Casimir inequalities for the spin-2 Heisenberg bond-alternating chain

Each cell n ∈ ℤ has spins aₙ and bₙ of length 2 (ħ = 1), and

H = Σₙ [2 aₙ·bₙ + 3 bₙ·aₙ₊₁].

Bound the ground-state energy per cell, e, in exact rationals by adding angular momenta.

Bounds and percentage ranges are rounded outwards (lower ends down, upper ends up), but a fraction's decimal after ≈ is rounded to the nearest. The gap and percentages come from the printed bounds.

Averaged over n, let x = ⟨aₙ·bₙ⟩ and y = ⟨bₙ·aₙ₊₁⟩, so that e = 2x + 3y. A block here is two groups of spins, with one coupling inside each and one between them. The pairs in a group of total length A add up to [A(A + 1) − Σs(s + 1)]/2, and groups of lengths A ≥ B have a scalar product in [−B(A + 1), AB]. A block's lowest level is a linear inequality on the means, and a linear program combines these.

Single bonds give x ≥ −6 and y ≥ −6, so e ≥ −12 − 18 = −30.

Blocks of three spins:
- b₁·(a₁ + a₂) ≥ −2×(4 + 1), so x + y ≥ −10 (the last optimum had −12).
Then e = 2(x + y) + y ≥ −20 − 6 = −26. An optimal point is x = −4, y = −6. Such blocks of four, five or six gain nothing in x and y alone.

All two-group blocks of up to six among seven consecutive spins (ordered a₁, b₁, a₂, …), with 9 unknowns, stay at −26.

From above, take products of blocks in which two groups at full length are coupled to their least total spin. The projection theorem gives the moments, and a bond between blocks has their product. Periods of 1, 2, 3 and 4 cells were searched.
- Single spins, repeated every cell: point a₁ up and b₁ down. Then x = −4 and y = −4, so e ≤ −20.
- Pairs: nothing lower was found.
- Up to five spins, repeated every three cells: couple a₁ + a₂ (spin 4) with b₁ to total spin 2, pointing up, so that, for example, ⟨a₁·b₁⟩ = −5, ⟨aᶻ₁⟩ = 5/3 and ⟨bᶻ₁⟩ = −4/3; likewise b₂ + b₃ with a₃, pointing down. Then x = (−2×5 − 25/9)/3 = −115/27 and y = (−2×5 − 25/9)/3 = −115/27, so e ≤ −575/27 ≈ −21.2963.

Numerically, locally translation-invariant density matrices on 5 spins certify e ≥ −24.456 (0.4 s for the best cluster tried), and a matrix-product state of bond dimension 32 certifies e ≤ −23.969 (0.8 s). The gap between the rational bounds −26 and −575/27 is 4.70, about 20% of |e| ≈ 23.969. By the numerical bounds, the rational lower bound's own error is 32 to 44% of that gap.

The matrix-product state has x = −4.383 and y = −5.068 (uncertified). Its excess over −26 is the sum of each inequality's slack times its multiplier:

inequality | slack | multiplier | product
x + y ≥ −10 | 0.549 | 2 | 1.098
y ≥ −6 | 0.932 | 1 | 0.932

These products, from the rounded means, add up to 2.030.

With coupling J on the y bonds, e = 2x + Jy. The inequalities above give:

J | optimal x, y | e ≥
0 to 2 | −6, −4 | −12 − 4J
2 to 8 | −4, −6 | −8 − 6J